Young-diagram inequalities for an SU(3) strip with three sites, one square and one hexagon per cell

For each n ∈ ℤ, the sites aₙ, bₙ and cₙ have three states (colours), P swaps two sites, and

H = Σₙ [P(aₙ, aₙ₊₁) + P(bₙ, bₙ₊₁) + P(aₙ, bₙ₊₁) + P(bₙ, cₙ₊₁) + P(cₙ, aₙ₊₂)].

Bound the ground-state energy per cell, e, in exact rationals.

Bounds are rounded outwards (lower ones down, upper ones up). The gap and percentages come from the printed bounds.

Averaged over n, let x = ⟨P(aₙ, aₙ₊₁) + P(bₙ, bₙ₊₁)⟩/2, y = ⟨P(aₙ, bₙ₊₁)⟩ and z = ⟨P(bₙ, cₙ₊₁) + P(cₙ, aₙ₊₂)⟩/2, so that e = 2x + y + 2z. A block here is two groups of sites, with one coupling inside each and one between them. The sum P(A) of all swaps in a group equals Σ(column − row) over the boxes of its Young diagram, which has at most three rows and is written by row lengths. The swaps across are P(A; B) = P(A ∪ B) − P(A) − P(B), and α⊗β → γ gives the diagrams of A, B and A ∪ B. A block's lowest level, averaged over its images under the lattice's symmetries, is a linear inequality on the means, and a linear program combines these.

Single bonds give x ≥ −1, y ≥ −1 and z ≥ −1, so e ≥ −2 − 1 − 2 = −5. Such blocks of three gain nothing in x, y and z alone.

Blocks of four sites:
- P(a₁, b₃; a₂, b₂) is least for [11]⊗[2] → [211], at −2 + 1 − 1 = −2, tied with [2]⊗[11] → [211] and [2]⊗[2] → [22], so x + y ≥ −1 (the last optimum had −2).
- P(b₁, b₃, c₃; b₂) is least for [21]⊗[1] → [211], at −2 − 0 = −2, so 2x + z ≥ −2 (was −3).
Then e = (x + y) + (1/2)(2x + z) + (3/2)z ≥ −1 − 1 − 3/2 = −7/2 = −3.5. An optimal point is x = −1/2, y = −1/2, z = −1.

Blocks of five sites:
- P(a₁, b₁, b₃, c₃; b₂) is least for [22]⊗[1] → [221], at −2 − 0 = −2, tied with [31]⊗[1] → [311], so 2x + y + z ≥ −2 (was −5/2).
Then e = (2x + y + z) + z ≥ −2 − 1 = −3. An optimal point is x = 0, y = −1, z = −1. Such blocks of six gain nothing in x, y and z alone.

All two-group blocks of up to six among nine consecutive sites (ordered a₁, b₁, c₁, a₂, …), with 16 unknowns, stay at −3.

From above, take products of antisymmetrized blocks. A swap is −1 inside one, and between blocks its mean is the chance of equal colours. Periods of 1, 2, 3 and 4 cells were searched.
- Single sites, repeated every two cells: give colour 1 to a₁, b₁, colour 2 to c₁, a₂ and colour 3 to b₂, c₂. Then x = 0, y = 0 and z = 0, so e ≤ 0.
- Pairs, repeated every two cells: antisymmetrize b₂c₃ in colours {1, 2} and c₂a₄ in colours {1, 2}; give colour 3 to a₁, b₁. Then x = 0, y = 0 and z = (2×0 − 2×1)/4 = −1/2, so e ≤ −1.
- Up to three sites: nothing lower was found.

Numerically, weighted clusters of 9 sites certify e ≥ −3.097 (2 s for the best cluster tried), and a matrix-product state of bond dimension 32 certifies e ≤ −1.965 (7 s). The gap between the rational bounds −3 and −1 is 2.00, about 55% of the best upper bound's depth below the infinite-temperature energy of 5/3.

The matrix-product state has x = −0.280, y = −0.023 and z = −0.691 (uncertified).

With coupling J on the z bonds, e = 2x + y + 2Jz. The inequalities above give:

J | optimal x, y, z | e ≥
0 to 1/2 | −1, 0, 0 | −2
1/2 to 4 | 0, −1, −1 | −1 − 2J